Quantum bond vibrations in an acyclic C₁₃H₁₅⁻ skeleton

In a Su–Schrieffer–Heeger model without Coulomb terms, 14 π electrons in all, each of spin ½, move on 13 carbon atoms, bonded along 1–2–3–4–5–6–7–8–9–10, 3–13, 8–11–12. The one-electron matrix h has −t on each of the 12 bonds, and each t is the coordinate of its own untruncated oscillator, with the potential (t − 1)²/κ and the quantum ω. In units of an unstrained bond's hopping, κ = 0.6 and ω = 0.2. Enclose the ground energy E, counted from the free oscillators' zero-point energy.

Bounds are rounded outwards (lower ones down, upper ones up), and both terms of a bond's energy are rounded so as to lower it. The tables' gaps come from the printed numbers.

At t = 1, det(x + h) = x(x − 1)(x + 1)(x² − 2)(x⁴ − 4x² + 1)(x⁴ − 5x² + 3). The occupied Hückel levels are −2.074, −1.932, −1.414, −1.000, −0.835, −0.518, 0, which give −15.546. A Lewis structure that doubles 1–2, 3–13, 5–6, 7–8, 9–10, 11–12, at t = 1.6, gives E ≤ −6·2.6 = −15.6.

At any geometry the electrons' energy is at least −tr|X| + μ, with X = h − μ, and tr|X| ≤ tr(A + XA⁻¹X)/2 for every matrix A > 0. That is quadratic in the t's, so H lies above a set of softened harmonic oscillators. For μ = 0 and a diagonal A, each atom adds −A/2. A bond gains −ct², with c the mean of 1/A on its two atoms, and its ground energy is −c/(1 − κc) + (ω/2)(√(1 − κc) − 1).
A = 2, as in McClelland's bound, gives E ≥ −13·1 − 12(0.7143 + 0.0164) = −21.7684. Better, take A = 1.5 on the four atoms with one bond, 2 on the seven atoms with two bonds and 2.4 on the two atoms with three bonds:
three bonds of type 1–2: c = 7/12, 1 − κc = 13/20, energy −0.8975 − 0.0194
one bond of type 1–3: c = 13/24, 1 − κc = 27/40, energy −0.8025 − 0.0179
three bonds of type 2–2: c = 1/2, 1 − κc = 7/10, energy −0.7143 − 0.0164
five bonds of type 2–3: c = 11/24, 1 − κc = 29/40, energy −0.6322 − 0.0149
So E ≥ −(4·1.5 + 7·2 + 2·2.4)/2 − 3·0.9169 − 1·0.8204 − 3·0.7307 − 5·0.6471 = −21.3987.

From above, relaxing the bonds to t = 1 + κp, with p the bond order, moves the levels to −2.81, −2.60, −1.98, −1.53, −1.29, −0.84, 0, at an elastic cost of 3.298. From the unrounded levels, that determinant gives E ≤ −18.807, and mixing in states with one phonon and one electron–hole pair gives E ≤ −18.873 (20 ms). The unrounded levels' HOMO–LUMO gap goes from 0.518 to 0.843. The tables give upper minus lower bound relative to the upper bound's gain over Hückel, here 3.327. The choice A = |X|, with μ at the Fermi level, makes the inequality exact at one geometry. At the relaxed one its diagonal is 1.47, 1.87, 2.18, 1.70, 1.83, 1.76, 1.78, 2.02, 1.90, 1.41, 1.90, 1.41, 1.29. The first two rows are worked above, and each later bound is a separate certificate with a full matrix A.
A | E ≥ | gap
a number | −21.7684 | 87%
by number of bonds | −21.3987 | 76%
|X| with every t ≈ 1.39 | −19.642 | 23%
|X| at the relaxed geometry | −19.168 | 8.9%
optimized (10 ms) | −19.148 | 8.3%

At the relaxed geometry the comparison potential touches the true one and is convex, so for classical nuclei that geometry is the global minimum (to 10⁻⁶ in energy). The optimized A leaves frequencies of 0.59, 0.61, 0.65, 0.65, 0.68, 0.71, 0.76, 0.79, 0.81, 0.82, 0.85, 0.85 times ω. Against the determinant it loses 0.341, 4.8% of that in the potential's minimum and 95.2% in zero-point energy, while the phonon admixture gains 0.066. Uncertified:
bonds | Hückel p | relaxed t | mean t in the lower bound
1–2 | 0.91 | 1.56 | 1.55
2–3 | 0.40 | 1.20 | 1.21
3–4 | 0.48 | 1.26 | 1.26
3–13 | 0.77 | 1.50 | 1.48
4–5 | 0.71 | 1.45 | 1.43
5–6 | 0.59 | 1.33 | 1.33
6–7 | 0.66 | 1.40 | 1.40
7–8 | 0.59 | 1.37 | 1.35
8–9, 8–11 | 0.47 | 1.26 | 1.26
9–10, 11–12 | 0.86 | 1.53 | 1.52

one change | range of relaxed t | E ≥, relaxed A | E ≥, optimized A | E ≤ | gap
ω = 0.03 | as above | −18.862 | −18.862 | −18.818 | 1.3%
ω = 0.3 | as above | −19.348 | −19.306 | −18.900 | 12%
ω = 0.5 | as above | −19.707 | −19.608 | −18.949 | 19%
ω = 1 | as above | −20.606 | −20.305 | −19.045 | 36%
κ = 0.1 | 1.04 to 1.09 | −16.156 | −16.155 | −16.098 | 10%
κ = 0.2 | 1.08 to 1.18 | −16.761 | −16.758 | −16.651 | 9.7%
κ = 0.3 | 1.11 to 1.28 | −17.365 | −17.359 | −17.205 | 9.3%
κ = 1.2 | 1.34 to 2.15 | unstable | −22.710 | −22.237 | 7.1%
κ = 1.5 | 1.40 to 2.44 | unstable | −24.498 | −23.934 | 6.7%